The Jordan–Wigner solution of a cluster–Ising model on an open chain of five sites

Each site has a spin ½ with Pauli matrices X, Y, Z, and a string is a product of these. Enclose the lowest eigenvalue E₀ of
  (a) H = −2X₁Z₂X₃ − 2X₂Z₃X₄ − 2X₃Z₄X₅ − 2Y₁Y₂ − 3Y₂Y₃ − 3Y₃Y₄ − 2Y₄Y₅
  (b) H = −X₁Z₂X₃ − 2X₂Z₃X₄ − X₃Z₄X₅ − 3Y₁Y₂ − 2Y₂Y₃ − 2Y₃Y₄ − 3Y₄Y₅
  (c) H = −X₁Z₂X₃ + 2X₂Z₃X₄ − X₃Z₄X₅ + Y₁Y₂ − 3Y₂Y₃ − 3Y₃Y₄ + Y₄Y₅

Bounds, including intermediate ones, are rounded outwards (lower ones down, upper ones up). Percentages come from the rounded numbers as printed.

(a) Let aⱼ = Z₁⋯Zⱼ₋₁Xⱼ and bⱼ = Z₁⋯Zⱼ₋₁Yⱼ, which all anticommute and square to 1. Then X₁Z₂X₃ = ia₃b₁, X₂Z₃X₄ = ia₄b₂, X₃Z₄X₅ = ia₅b₃, Y₁Y₂ = ia₁b₂, Y₂Y₃ = ia₂b₃, Y₃Y₄ = ia₃b₄, Y₄Y₅ = ia₄b₅. So H = Σ Mⱼₖ iaⱼbₖ. Rotating the a's and the b's separately makes M diagonal, so the levels are Σ ±ε over its singular values ε.

Here M = [[0, −2, 0, 0, 0], [0, 0, −3, 0, 0], [−2, 0, 0, −3, 0], [0, −2, 0, 0, −2], [0, 0, −2, 0, 0]] and MMᵀ = [[4, 0, 0, 4, 0], [0, 9, 0, 0, 6], [0, 0, 13, 0, 0], [4, 0, 0, 8, 0], [0, 6, 0, 0, 4]], with characteristic polynomial x⁵ − 38x⁴ + 497x³ − 2444x² + 2704x = x(x − 13)²(x² − 12x + 16). Its roots x = ε² give
  ε² = 13, so ε = √13, twice
  ε² = 0, so ε = 0
  ε² = 6 − 2√5, so 1.236 < ε < 1.237
  ε² = 6 + 2√5, so 3.236 < ε < 3.237
The lowest level is at least −1.237 − 3.237 − √13 − √13 = −2237/500 − 2√13 ≥ −11.686 and at most −11.683.

So −11.686 ≤ E₀ ≤ −11.683, and a zero mode makes it degenerate. The term-by-term bound, −16, is 37% deeper than this lower bound.

(b) Here M = [[0, −3, 0, 0, 0], [0, 0, −2, 0, 0], [−1, 0, 0, −2, 0], [0, −2, 0, 0, −3], [0, 0, −1, 0, 0]] and MMᵀ = [[9, 0, 0, 6, 0], [0, 4, 0, 0, 2], [0, 0, 5, 0, 0], [6, 0, 0, 13, 0], [0, 2, 0, 0, 1]], with characteristic polynomial x⁵ − 32x⁴ + 326x³ − 1360x² + 2025x = x(x − 5)²(x² − 22x + 81). Its roots x = ε² give
  ε² = 5, so ε = √5, twice
  ε² = 0, so ε = 0
  ε² = 11 − 2√10, so 2.162 < ε < 2.163
  ε² = 11 + 2√10, so 4.162 < ε < 4.163
The lowest level is at least −2.163 − √5 − √5 − 4.163 = −3163/500 − 2√5 ≥ −10.799 and at most −10.796.

So −10.799 ≤ E₀ ≤ −10.796, and a zero mode makes it degenerate. The term-by-term bound, −14, is 30% deeper than this lower bound.

(c) Here M = [[0, 1, 0, 0, 0], [0, 0, −3, 0, 0], [−1, 0, 0, −3, 0], [0, 2, 0, 0, 1], [0, 0, −1, 0, 0]] and MMᵀ = [[1, 0, 0, 2, 0], [0, 9, 0, 0, 3], [0, 0, 10, 0, 0], [2, 0, 0, 5, 0], [0, 3, 0, 0, 1]], with characteristic polynomial x⁵ − 26x⁴ + 221x³ − 620x² + 100x = x(x − 10)²(x² − 6x + 1). Its roots x = ε² give
  ε² = 10, so ε = √10, twice
  ε² = 0, so ε = 0
  ε² = 3 − 2√2, so 0.414 < ε < 0.415
  ε² = 3 + 2√2, so 2.414 < ε < 2.415
The lowest level is at least −0.415 − 2.415 − √10 − √10 = −283/100 − 2√10 ≥ −9.155 and at most −9.152.

So −9.155 ≤ E₀ ≤ −9.152, and a zero mode makes it degenerate. The term-by-term bound, −12, is 31% deeper than this lower bound.